One- and two-photon Jaynes–Cummings model with a Stark term: lowest level of a sector

A doublet (σz = ±1, σ₊ = σ₋† = |↑⟩⟨↓|) couples to an untruncated oscillator a. In units of a's quantum,
H = a†a + 0.5σz − 0.25σz a†a + 0.2(a²σ₊ + a†²σ₋) + 0.8(aσ₊ + a†σ₋).
Enclose the lowest energy E among the states that H connects to |1,↓⟩ (one quantum).

Bounds are rounded outwards (lower ones down, upper ones up). Gaps, misses and percentage errors come from the printed numbers.

a²σ₊ annihilates |1,↓⟩, and aσ₊ and a†²σ₋ alternately generate |1,↓⟩, |0,↑⟩, |2,↓⟩, |1,↑⟩, |3,↓⟩, …. In this chain d(n) = ⟨n|H|n⟩ and β(n) = ⟨n−1|H|n⟩², counting sites from 0.
|j+1,↓⟩: d(2j) = (j+1) − 0.5 + 0.25(j+1) = 1.25j + 0.75, β(2j) = 0.04j(j+1).
|j,↑⟩: d(2j+1) = j + 0.5 − 0.25j = 0.75j + 0.5, β(2j+1) = 0.64(j+1).
Thus d = 0.75, 0.5, 2, 1.25, 3.25, 2, 4.5, 2.75, … and β = 0, 0.64, 0.08, 1.28, 0.24, 1.92, 0.48, 2.56, ….

For any weight q > 0, a link can lower the energy by at most qψ(n)² + (β/q)ψ(n−1)², by a completed square. So H ≥ diag R, with R(n) = d(n) − q(n) − β(n+1)/q(n+1) and q(0) = 0. The weights q(2j) = 0.4(j+1) and q(2j+1) = 0.64(j+1) give, for n ≥ 1,
R(2j) = 1.25j + 0.75 − 0.4(j+1) − 1 = 0.85j − 0.65,
R(2j+1) = 0.75j + 0.5 − 0.64(j+1) − 0.1(j+1) = 0.01j − 0.24.
So R = −0.25, −0.24, 0.2, −0.23, 1.05, … and E ≥ R(0) = −0.25.

Now keep sites 0 to 5 exact. For the tail, q(2j) = 0.64(j+1) and q(2j+1) = 0.64(j+1) give, for n ≥ 1,
R(2j) = 1.25j + 0.75 − 0.64(j+1) − 1 = 0.61j − 0.89,
R(2j+1) = 0.75j + 0.5 − 0.64(j+1) − 0.0625(j+1) = 0.0475j − 0.2025.
Beyond site 5, R(n) ≥ R(7) = −0.06 ≥ x = −0.222, so there the pivots of H − x, eliminated inwards by p(n) = d(n) − x − β(n+1)/p(n+1), are at least q(n). From q(6) = 2.56, rounding down:
p(5): 2.222 − 0.48/2.56 → 2.034
p(4): 3.472 − 1.92/2.034 → 2.528
p(3): 1.472 − 0.24/2.528 → 1.377
p(2): 2.222 − 1.28/1.377 → 1.292
p(1): 0.722 − 0.08/1.292 → 0.66
p(0): 0.972 − 0.64/0.66 → 0.002
All are positive, so E ≥ −0.222. The state ψ = (41, −50, 11, −9, 2, −1) has Σψ² = 4388 and Σdψ² = 1260.75 + 1250 + 242 + 101.25 + 13 + 2 = 2869, and the links subtract 2(2050√0.64 + 550√0.08 + 99√1.28 + 18√0.24 + 2√1.92) ≥ 3838.3, so ⟨H⟩ ≤ (2869 − 3838.3)/4388 ≤ −0.22.

The coupling lowers the level by S = d(1) − E ≈ 0.721. Each row is a separate certificate, whose pivots keep more digits than the worked ones.
last site kept | lower (pivots) | upper (chain cut there) | gap/S | time
1 | −0.280 (tail) | −0.184 | 0.13 | 4 ms
2 | −0.224 | −0.205 | 0.026 | 4 ms
3 | −0.2217 | −0.2194 | 0.0032 | 3 ms
5 | −0.221053 | −0.220999 | 7.5e-5 | 4 ms
6 | −0.2210344 | −0.2210263 | 1.1e-5 | 4 ms
8 | −0.221033462 | −0.221033377 | 1.2e-7 | 4 ms
(tail): set by the least R further out.

The bound −0.25 misses by 4.0% of S, of which 66% is ⟨R⟩ − R(0) and 34% the dropped squares. Uncertified, ⟨a†a⟩ ≈ 0.461 and ⟨σz⟩ ≈ 0.173.

Second-order perturbation theory about site 1 gives 0.5 − 0.64/0.25 − 0.08/1.5 ≈ −2.113, which is too low by 262% of S.

With the couplings scaled by λ, new round weights, and the miss and S taken from each row's upper bound:
λ | bound from the least R | E | its miss/S
0.25 | 0.3710 | [0.3866, 0.3867] | 14%
0.5 | 0.1640 | [0.1971, 0.1972] | 11%
1.5 | −1.650 | [−0.688, −0.687] | 81%
2 | −4.40 | [−1.29, −1.28] | 175%
3 | −14.80 | [−4.04, −4.03] | 238%